Consistent marginals for a spin-½ Heisenberg strip with five sites, one triangle and one hexagon per cell

Each cell n ∈ ℤ has spins aₙ, bₙ, cₙ, dₙ and fₙ of length ½ (ħ = 1), and

H = Σₙ [aₙ·bₙ + aₙ·cₙ + aₙ·dₙ + bₙ·fₙ + fₙ·bₙ₊₁ + cₙ·dₙ + dₙ·aₙ₊₁].

Bound the ground-state energy per cell, e, by requiring a cluster's density matrix to look translation invariant.

Gaps and percentages come from the printed, rounded numbers.

On the consecutive sites d₁, f₁, a₂, b₂, c₂, d₂, f₂, a₃ (written d₁…a₃), sharing each term equally among its copies gives

K = a₂·b₂ + a₂·c₂ + a₂·d₂ + b₂·f₂ + f₁·b₂ + c₂·d₂ + (1/2) (d₁·a₂ + d₂·a₃),

whose translates add up to H. The lowest sectors of K begin at −2.43653 for total spin 0 (14 multiplets), −2.380 for 1 (28) and −1.982 for 2 (20). So e ≥ −2.4366 (bounds are verified and rounded outwards). Averaged over translations, the true state has the same reduced density matrix (marginal) on d₁f₁a₂ and d₂f₂a₃, and minimizing ⟨K⟩ under that condition raises the bound to −2.3714. To see what matters, each row below requires one more operator to have the same mean on all its copies in the cluster. Each was picked for its gain and simplicity, from up to 13 tried at that step.

operator | copies' means in the previous optimal density matrix | e ≥ | part of the full gain so far
dₙ·fₙ | −0.35, 0.09 | −2.3743 | 96%
fₙ·aₙ₊₁ | 0.128, 0.080 | −2.3723 | 99%

The multipliers of these conditions add terms that cancel between translates. Rounded, they give the certificate

K′ = a₂·b₂ + a₂·c₂ + a₂·d₂ + b₂·f₂ + f₁·b₂ + c₂·d₂ + 0.5 d₁·a₂ + 0.5 d₂·a₃ − 0.1 d₁·f₁ + 0.1 d₂·f₂ + 0.1 f₁·a₂ − 0.1 f₂·a₃.

The lowest sectors of K′ begin at −2.363 for total spin 0, −2.3725 for 1 and −2.017 for 2. So e ≥ −2.3725. The last row's −2.3723 uses the multipliers before rounding, and the full −2.3714 uses all the conditions, in separate certificates.

Matrix-product states of bond dimension χ give e ≤ −1.883 (χ = 2), −2.139 (χ = 4), −2.183 (χ = 8), −2.205 (χ = 16) and −2.212 (χ = 32). The best product state found has −1.358, so the correlation energy is about 0.854. The table's three lower bounds impose no condition, equal means for the terms of H, and equal marginals. The gap from the third to −2.212 is given relative to the correlation energy.

best cluster tried of each length | states | no condition | terms of H | marginals | gap | time
d₁…f₂ | 128 | −2.605 | −2.605 | −2.583 | 43% | 0.05 s
d₁…a₃ | 256 | −2.4366 | −2.434 | −2.3714 | 19% | 0.04 s
d₁…b₃ | 512 | −2.449 | −2.3743 | −2.360 | 17% | 0.1 s
a₁…f₂ | 1024 | −2.617 | −2.370 | −2.359 | 17% | 0.4 s
f₁…f₃ | 2048 | −2.557 | −2.319 | −2.300 | 10% | 1 s
d₁…f₃ | 4096 | −2.396 | −2.296 | −2.278 | 7.7% | 7 s

Hence −2.278 ≤ e ≤ −2.212. The lower bound comes from the marginals on d₁…f₃, by a separate certificate that is not printed. On d₁…f₃, operators outside H close 21% of the gap left at −2.296.

uncertified mean (a selection) | optimum on 8 spins | on 12 | trial state
aₙ·bₙ | −0.228 | −0.227 | −0.251
aₙ·cₙ | −0.273 | −0.303 | −0.287
aₙ·dₙ | −0.054 | −0.033 | −0.047
bₙ·fₙ | −0.468 | −0.442 | −0.365
fₙ·bₙ₊₁ | −0.461 | −0.434 | −0.460
cₙ·dₙ | −0.363 | −0.334 | −0.325
dₙ·aₙ₊₁ | −0.526 | −0.504 | −0.477
dₙ·fₙ | −0.097 | −0.121 | −0.134

The optimum has entropy 1.74 bits on d₁…a₃ but 2.04 on d₁f₁a₂, a drop that no translation-invariant state can have. On d₁…f₃ the drop is 1.2 bits.